22 strictly correlated electrons in a three-dimensional harmonic dot

In continuous three-dimensional space, 22 electrons have the angle-averaged density ρ of oscillator orbitals of unit length. By radial nodes and angular momentum, the occupations are 2 in (0, 0), 6 in (0, 1), 2 in (1, 0), 10 in (0, 2) and 2 in (1, 1). Pairs at distance d repel with w = 1/d. V is the least mean repulsion of any plan, a joint distribution of the 22 positions with density ρ.

Bounds on V are rounded outwards (lower ones down, upper ones up), and percentages come from the printed numbers unless stated otherwise.

A first bound uses only ∫r²ρ = 2·1.5 + 6·2.5 + 2·3.5 + 10·3.5 + 2·4.5 = 69. As Σ_{i<j} d² = 22Σ|r_i|² − |Σr_i|², the mean d² of the 231 pairs is at most (2/21)·69 ≈ 6.57, and since w is falling and convex in d², V is at least 231 times w at that d²: V ≥ 90.

Upper bounds. The mean number N(r) within r is 1, 2, … at r = 0.661, 0.846, 0.982, 1.09, 1.19, 1.28, 1.36, 1.44, 1.51, 1.59, 1.66, 1.73, 1.80, 1.88, 1.95, 2.03, 2.12, 2.22, 2.34, 2.48, 2.70. Cut ρ into 2200 thin shells of equal weight, deal them into 100 equally likely configurations, optimize each one's angles and rotate it at random. Placing electrons at N(r) = t, 1 + t, 2 + t, … for 0 < t < 1 gives V ≤ 108.631, the zigzag t, 2 − t, 2 + t, 4 − t, 4 + t, … gives 108.582, and annealing the deal gives 108.544 (13 s).

Lower bounds. Suppose w ≥ g = u(r) + u(r′) + Σ_{l≤L} K_l(r, r′) P_l(cos θ) at all radii and mutual angles θ, where each kernel K_l is positive semidefinite. Summed over all pairs and self-pairs, its term is a sum of squared multipole moments, which average at least those of ρ (zero for l > 0). So V ≥ 21∫ρu + ½∬ρρK₀ − ½Σ∫ρK_l(r, r). A semidefinite program finds g in 22 radial splines, and interval arithmetic checks it everywhere, lowering it slightly where needed. Gaps to the best plan are relative to its repulsion:
L | unknowns | V ≥ | gap | time | g at r = r′ = 1.7
0 | 253 | 74.513 | 31% | 4 s | 0.294
1 | 506 | 98.997 | 8.8% | 6 s | 0.416 + 0.194 cos θ
2 | 759 | 104.661 | 3.6% | 6 s | 0.454 + 0.251 cos θ + 0.091 P₂
3 | 1012 | 107.426 | 1.0% | 8 s | 0.483 + 0.304 cos θ + 0.155 P₂ + 0.063 P₃
4 | 1265 | 108.203 | 0.31% | 15 s | 0.496 + 0.331 cos θ + 0.192 P₂ + 0.094 P₃ + 0.031 P₄
6 | 1771 | 108.437 | 0.099% | 23 s | 0.506 + 0.351 cos θ + 0.220 P₂ + 0.120 P₃ + 0.054 P₄ + 0.017 P₅ + 0.002 P₆
8 | 2277 | 108.438 | 0.098% | 31 s | 0.506 + 0.351 cos θ + 0.220 P₂ + 0.120 P₃ + 0.054 P₄ + 0.017 P₅ + 0.001 P₆
Terms of g under 0.0005 in size are left out.

So 108.438 ≤ V ≤ 108.544. What follows is uncertified. In the best plan, multipole fluctuations account for 5% of the unrounded gap (l = 2), 6% (l = 3), 6% (l = 4), 3% (l = 5) and 5% (l = 6). The rest is any other l, w − g on the plan's pairs, and discretization.

The bound's derivative approximates the Kantorovich potential v = δV/δρ; a trap −v would balance the repulsion. The last three columns are averages over the best plan, for an electron at r and for the count within r:
r | N(r) | ρ | v − v(3.1) | r² × outward force | distance to nearest neighbour | count's variance
0.38 | 0.20 | 0.86 | 7.32 | 0.19 | 1.2 | 0.2
0.55 | 0.59 | 0.82 | 7.07 | 0.54 | 1.2 | 0.2
0.97 | 2.90 | 0.68 | 6.09 | 2.67 | 1.2 | 1.2
1.2 | 5.09 | 0.60 | 5.40 | 4.60 | 1.2 | 0.7
1.4 | 7.48 | 0.52 | 4.74 | 6.62 | 1.3 | 0.8
1.6 | 10.18 | 0.43 | 4.06 | 8.70 | 1.3 | 1.3
1.7 | 11.58 | 0.39 | 3.73 | 9.77 | 1.3 | 0.6
1.9 | 14.32 | 0.29 | 3.06 | 11.67 | 1.4 | 1.8
2.1 | 16.75 | 0.20 | 2.44 | 13.34 | 1.5 | 0.9
2.3 | 18.70 | 0.13 | 1.85 | 14.73 | 1.6 | 0.4
2.8 | 21.30 | 0.026 | 0.613 | 17.11 | 1.8 | 0.3
3.1 | 21.79 | 0.0076 | 0 | 18.02 | 1.9 | 0.2

How closely the rounded series for g follow w at r = r′ = 1.7 (rounded and not yet lowered, they can slightly exceed it):
θ | w | L = 1 | L = 2 | L = 4 | L = 8
15° | 2.253 | 0.603 | 0.778 | 1.085 | 1.186
30° | 1.136 | 0.584 | 0.728 | 0.934 | 0.984
45° | 0.769 | 0.553 | 0.654 | 0.749 | 0.760
60° | 0.588 | 0.513 | 0.568 | 0.587 | 0.588
75° | 0.483 | 0.466 | 0.483 | 0.477 | 0.481
90° | 0.416 | 0.416 | 0.409 | 0.412 | 0.416
105° | 0.371 | 0.366 | 0.353 | 0.370 | 0.371
120° | 0.340 | 0.319 | 0.317 | 0.339 | 0.339
150° | 0.304 | 0.248 | 0.294 | 0.300 | 0.305
180° | 0.294 | 0.222 | 0.294 | 0.294 | 0.293

Each program's dual is a relaxed pair distribution. In any plan 22 + 2⟨Σ_{i<j} P_l(cos θ)⟩ is a mean square, but these distributions need to keep it nonnegative only for l ≤ L:
l | L = 1 | L = 2 | L = 4 | L = 8 | plan
1 | 0.2 | 0.04 | 0.1 | 0.1 | 0.1
2 | −205 | 1.4 | 0.2 | 0.3 | 0.2
3 | 53 | −208 | 3 | 1.1 | 2.4
4 | 187 | 177 | 6 | 9 | 7
5 | −16 | 16 | −78 | 2.2 | 3
6 | −107 | 153 | 139 | 2.6 | 8